Boundary terms in a cluster bound for the extended Hubbard model on the ladder with unequal legs at n = 1

Spin-½ electrons move on an infinite one-dimensional lattice with sites A and B in each cell. Each cell's bonds, with the far end's cell offset in brackets, are of three types:
  α (one leg): A–A(1), with t = 1, V = −0.5
  β (the other leg): B–B(1), with t = 0.8, V = −0.4
  γ (rungs): A–B, with t = 1, V = −0.5
Each site has three bonds.

  H = Σ_bonds [−t T_ij + V q_i q_j] + Σ_sites (U/2) q_i²,

with T_ij = Σ_σ (c†_iσ c_jσ + h.c.) and q_i = n_i − 1. Here U = 2. There is n = 1 electron per site, and e is the ground-state energy per site.

Take the cluster A0 B0 A1 B1 A2 B2, with sites numbered 1 to 6 in that order. Sites are named by position, so B1 is site B of cell 1. Which equalities between the means of equivalent operators raise its lower bound on e most, starting from equal weights?

Bounds are rounded outwards (lower ones down, upper ones up). Gaps and percentages come from the printed numbers.

Averaging a ground state over the lattice's symmetries keeps its energy and gives equivalent terms equal means. So if a cluster operator h has the same total coefficient, for each type of term, as one cell of H, then 2e = ⟨h⟩, which is at least the lowest level λ of h over all sectors of particle number and Sᶻ. Particle–hole symmetry makes a chemical potential unnecessary. A cluster's means refer to the lowest state of h, or to a mixture if there are several. The cluster has the bonds α 13 35, β 24 46, γ 12 34 56. Equal weights give
  h = −0.5(T_13 + T_35) − 0.4(T_24 + T_46) − (1/3)(T_12 + T_34 + T_56) + (1/3)(q_1² + q_2² + q_3² + q_4² + q_5² + q_6²) − 0.25(q_1 q_3 + q_3 q_5) − 0.2(q_2 q_4 + q_4 q_6) − (1/6)(q_1 q_2 + q_3 q_4 + q_5 q_6),
and e ≥ −1.0827. The largest sector has 400 states. Some of the means that should agree are (uncertified)
  q_1² 0.351, q_3² 0.369;
  T_12 0.920, T_34 0.110;
  q_1 q_2 −0.064, q_3 q_4 0.010.

Upper bounds come from trial states. Uncorrelated sites, filled at random so as to minimize just the on-site terms, have energy 0. A Hartree–Fock state in a doubled cell (local spins up to 0.28, hardly any net spin) gives e ≤ −0.7844. Matrix-product states of bond dimension 16, 40 and 100 give e ≤ −0.8101, −0.8383 and −0.8461. A gap is the distance from a lower bound to −0.8461, relative to the energy 0.8461 gained over the uncorrelated sites.

If operators F and G are equivalent in the lattice, a multiple of F − G may be added to h, and the best one forces ⟨F⟩ = ⟨G⟩. Below, operators are averaged over the permutations generated by (1 5)(2 6). We write S_i for the spin at i, Y_ij = Σ_σ (c†_iσ c_jσ + h.c.)(n_i,−σ − n_j,−σ)², S_ij = ½ c†_i σ c_j + h.c. (σ being the Pauli matrices) and R_kij = c†_k↑ c†_k↓ (c_i↓ c_j↑ + c_j↓ c_i↑) + h.c. For the five types of operator whose means disagree most, among simple ones on up to three orbitals, imposing just the most violated relation gives
  T_12 − T_34, with mean 0.810: e ≥ −1.0395;
  Y_12 − Y_34, with mean 0.526: e ≥ −1.0462;
  q_3² T_12 − q_1² T_34, with mean 0.311: e ≥ −1.0407;
  q_4² T_12 − q_2² T_34, with mean 0.287: e ≥ −1.0460;
  S_4·S_23 − S_2·S_14, with mean 0.272: e ≥ −1.0513.
Each step below makes such trials and keeps the best, reoptimizing all coefficients. An arrow is a translation, and ~ another symmetry.
step | F | G | their sites | ⟨F⟩, ⟨G⟩ before | both after | lower bound | its rise as a share of the starting gap
1 | T_12 | T_34 | A0 B0 → A1 B1 | 0.920, 0.110 | 0.633 | −1.0395 | 18%
2 | q_3² | q_1² | A1 → A0 | 0.388, 0.309 | 0.352 | −1.0315 | 3.4%
3 | q_4² | q_2² | B1 → B0 | 0.375, 0.309 | 0.343 | −1.0269 | 1.9%
4 | q_3 T_14 | q_1 T_23 | A1 A0 B1 ~ A0 B0 A1 | −0.186, −0.222 | −0.193 | −1.0255 | 0.6%
5 | S_3·S_4 | S_1·S_2 | A1 B1 → A0 B0 | −0.064, −0.087 | −0.072 | −1.0247 | 0.3%
6 | q_2 q_3 | q_1 q_4 | B0 A1 ~ A0 B1 | −0.029, −0.039 | −0.034 | −1.0241 | 0.3%
7 | R_123 | R_314 | A0 B0 A1 ~ A1 A0 B1 | 0.188, 0.178 | 0.180 | −1.0237 | 0.2%
8 | Y_34 | Y_12 | A1 B1 → A0 B0 | 0.394, 0.388 | 0.392 | −1.0237 | 0%

Steps 4, 5, 6, 7 and 8 bring in operators that h did not contain. Rounded to three decimals, the final certificate adds to h
  0.146(T_12 − T_34) + 0.515(q_3² − q_1²) + 0.187(q_4² − q_2²) + 0.265(q_3 T_14 − q_1 T_23) + 0.221(S_3·S_4 − S_1·S_2) + 0.23(q_2 q_3 − q_1 q_4) + 0.162(R_123 − R_314) + 0.019(Y_34 − Y_12).
With 0, 1, 2, … electrons the lowest levels are about 0.60, −0.45, −1.27, −1.50, −1.71, −1.89, −2.047, −1.89, −1.71, −1.50, −1.27, −0.45, 0.60. The proved minimum gives e ≥ −2.0473/2 ≥ −1.0237.

Optimizing the weights of H's terms imposes 4 relations and gives −1.0255. Whole families, with P_ij = c†_i↑ c†_i↓ c_j↓ c_j↑ + h.c. and X_ij = Σ_σ (c†_iσ c_jσ + h.c.)(n_i,−σ − ½), add to that:
family | more relations | lower bound | share of that gap closed
+ q_k² S_i·S_j | 6 | −1.0245 | 0.6%
+ S_k·S_ij | 2 | −1.0247 | 0.4%
+ X_ij | 2 | −1.0248 | 0.4%
+ S_i·S_j | 2 | −1.0250 | 0.3%
+ q_k² T_ij | 4 | −1.0251 | 0.2%
+ q_k T_ij | 2 | −1.0251 | 0.2%
+ R_kij | 2 | −1.0252 | 0.2%
+ Y_ij | 1 | −1.0253 | 0.1%
+ P_ij | 2 | −1.0253 | 0.1%
+ the families on up to two orbitals together | 10 | −1.0237 | 1.0%
+ the families on up to three orbitals together | 26 | −1.0235 | 1.1%
The first eight families' largest mismatches at the optimized weights are q_1² S_3·S_4 −0.012 against q_3² S_1·S_2 −0.021; S_1·S_23 −0.159 against S_3·S_14 −0.176; X_14 0.044 against X_32 0.030; S_3·S_4 −0.070 against S_1·S_2 −0.080; q_3² T_12 0.217 against q_1² T_34 0.208; q_3 T_14 −0.190 against q_1 T_23 −0.206; R_123 0.185 against R_314 0.177; Y_12 0.399 against Y_34 0.384.
The families q_i² q_j² and q_i q_j, with three relations in all, gain next to nothing alone and have no row. The last row took 0.9 s from a warm start, and the eight chosen relations reach 99.7% of its gain over their starting point.

The gap 0.1774 of the best bound splits among the terms of H by the difference of their uncertified means:
term | coefficient per site | mean in the bound | in the best trial state | part of the gap
q_i² on A | 0.5 | 0.3555 | 0.3436 | −0.0060
q_i² on B | 0.5 | 0.3534 | 0.3160 | −0.0187
T_ij on α bonds | −0.5 | 1.2351 | 0.9746 | 0.1303
q_i q_j on α bonds | −0.25 | −0.1271 | −0.0798 | −0.0118
T_ij on β bonds | −0.4 | 1.2335 | 0.9031 | 0.1322
q_i q_j on β bonds | −0.2 | −0.1260 | −0.0674 | −0.0117
T_ij on γ bonds | −0.5 | 0.6627 | 0.7440 | −0.0407
q_i q_j on γ bonds | −0.25 | −0.0296 | −0.0444 | 0.0037
These approximate parts add up to 0.1773.

Result: −1.0235 ≤ e ≤ −0.8461, a gap of 21%. The lower bound comes from adding the families on up to three orbitals together, by a separate certificate that is not shown. The best mean-field energy found, −0.7844, is too high by 0.0617 to 0.2391.